Free energy of a spin-1/2 Heisenberg cluster on a 2×6 square grid

Quantum spins a, b, c, d, e, f, g, h, i, j, k, l of size 1/2 have H = ΣJ S·S′ = a·b + e·f + g·h + k·l + 3 (a·g + b·c + b·h + c·d + c·i + d·e + d·j + e·k + f·l + h·i + i·j + j·k). With ħ and Boltzmann's constant 1, bound F = −T ln Z at T = 3.

Bounds are rounded outwards (lower ones down, upper ones up), and the gaps between them come from the printed numbers.

There are 2¹² = 4096 states. With X = S(S + 1) = 3/4, the means mₙ of Hⁿ over them are m₁ = 0, m₂ = ΣJ²XX′/3 = (4×(3/4)² + 12×9×(3/4)²)/3 = 21 and, with no triangles, m₃ = −ΣJ³XX′/6 = −(4×(3/4)² + 12×27×(3/4)²)/6 = −123/4. Exact integer traces give the next ones as 39741/32, −176385/32, 15594045/128, −250169955/256.

Adding angular momenta, a·b ≥ −3/4, 3 a·g ≥ −9/4, 3 c·(b + d + i) ≥ −15/4, 3 h·(b + i) ≥ −3, 3 e·(d + k) ≥ −3, 3 j·(d + i + k) ≥ −15/4, e·f ≥ −3/4, 3 f·l ≥ −9/4, g·h ≥ −3/4 and k·l ≥ −3/4, so H ≥ −21. Parallel spins give the ceiling 10.

Z/4096 is the mean over the spectrum of φ(x) = exp(−(1/3)x), whose derivatives alternate in sign. A Gauss, Radau or Lobatto rule replaces the spectrum by a few weighted nodes with the same first K moments. It fixes none, one or both of those two ends as nodes, and the others are the roots of an orthogonal polynomial. By Hermite's remainder it overestimates Z if it has a node at −21, and otherwise underestimates it.
K = 2: Radau gives (1/22) φ(−21) + (21/22) φ(1) ≈ 49.85 + 0.68, so F ≥ −36.722.
   Radau gives (100/121) φ(−21/10) + (21/121) φ(10) ≈ 1.6643 + 0.0062, so F ≤ −26.492.
K = 3: Lobatto gives 0.01683 φ(−21) + 0.8570 φ(−89/84) + 0.1262 φ(10) ≈ 18.46 + 1.22 + 0.005, so F ≥ −33.893.
   Gauss, from the roots of 28x² + 41x − 588, gives 0.4211 φ(−5.373) + 0.5789 φ(3.909) ≈ 2.525 + 0.157, so F ≤ −27.912.
K = 4: Radau, from the roots of 9688x² − 4627x − 184635, gives 0.0044954 φ(−21) + 0.51414 φ(−4.1333) + 0.4814 φ(4.611) ≈ 4.9298 + 2.0391 + 0.1035, so F ≥ −30.822.
   Radau, from the roots of 6992x² + 37114x − 90393, gives 0.2558 φ(−7.123) + 0.6866 φ(1.815) + 0.05759 φ(10) ≈ 2.748 + 0.375 + 0.002, so F ≤ −28.371.
K = 5: Lobatto, from the roots of x² + 3.3063x − 15.049, gives 0.0018846 φ(−21) + 0.33816 φ(−5.870) + 0.61522 φ(2.5637) + 0.044733 φ(10) ≈ 2.0667 + 2.3927 + 0.2618 + 0.0016, so F ≥ −29.611.
   Gauss, from the roots of x³ + 4.03209x² − 53.2343x − 53.9239, gives 0.120175 φ(−9.18748) + 0.6044 φ(−0.9598) + 0.2754 φ(6.115) ≈ 2.569 + 0.832 + 0.036, so F ≤ −28.657.
K = 6: Radau, from the roots of x³ + 1.2122x² − 51.887x − 0.18120, gives 0.0007170 φ(−21) + 0.18163 φ(−7.8332) + 0.6003 φ(−0.003492) + 0.2174 φ(6.625) ≈ 0.786 + 2.473 + 0.601 + 0.024, so F ≥ −29.024.
   Radau, from the roots of x³ + 9.36239x² − 24.9407x − 122.834, gives 0.0641101 φ(−10.6217) + 0.47821 φ(−2.8288) + 0.43017 φ(4.0881) + 0.027510 φ(10) ≈ 2.2109 + 1.2278 + 0.1101 + 0.0010, so F ≤ −28.753.

Twenty traces took 40 s. Gaps are relative to −T ln 4096 − F, which is 3.86 at the last row's midpoint, and some odd K are skipped.
K | F ≥ | F ≤ | gap
6 | −29.024 | −28.753 | 7.0%
7 | −28.872 | −28.794 | 2.0%
8 | −28.826 | −28.806 | 0.52%
9 | −28.8152 | −28.8107 | 0.12%
10 | −28.81263 | −28.81167 | 0.025%
12 | −28.811990 | −28.811954 | 0.00093%
14 | −28.81196641 | −28.81196544 | 2.5×10⁻⁵%
For the lower bound at K = 6, the bond-by-bond floor −30 gives −29.653, and the floor −17.62 from a certified diagonalization gives −28.920.

The susceptibility has χT = tr M²e^(−H/T)/Z, with M = ΣSᶻ. The same rules bound that trace, on the spectrum weighted by M², and it is divided by the opposite bound on Z. The mean of M² over all states is ΣX/3 = 3, that of M²H is (2/9)ΣJXX′ = 5, and higher powers of H give 269/4, 6793/32, 57791/16, 1430485/128. With K = 12:
T | F ≥ | F ≤ | χT ≥ | χT ≤
12 | −100.722 | −100.721 | 2.599 | 2.600
6 | −51.778 | −51.777 | 2.232 | 2.233
3 | −28.812 | −28.811 | 1.611 | 1.612
3/2 | −19.92 | −19.88 | 0.77 | 0.81
3/4 | −18.88 | −17.56 | 0.03 | 2.28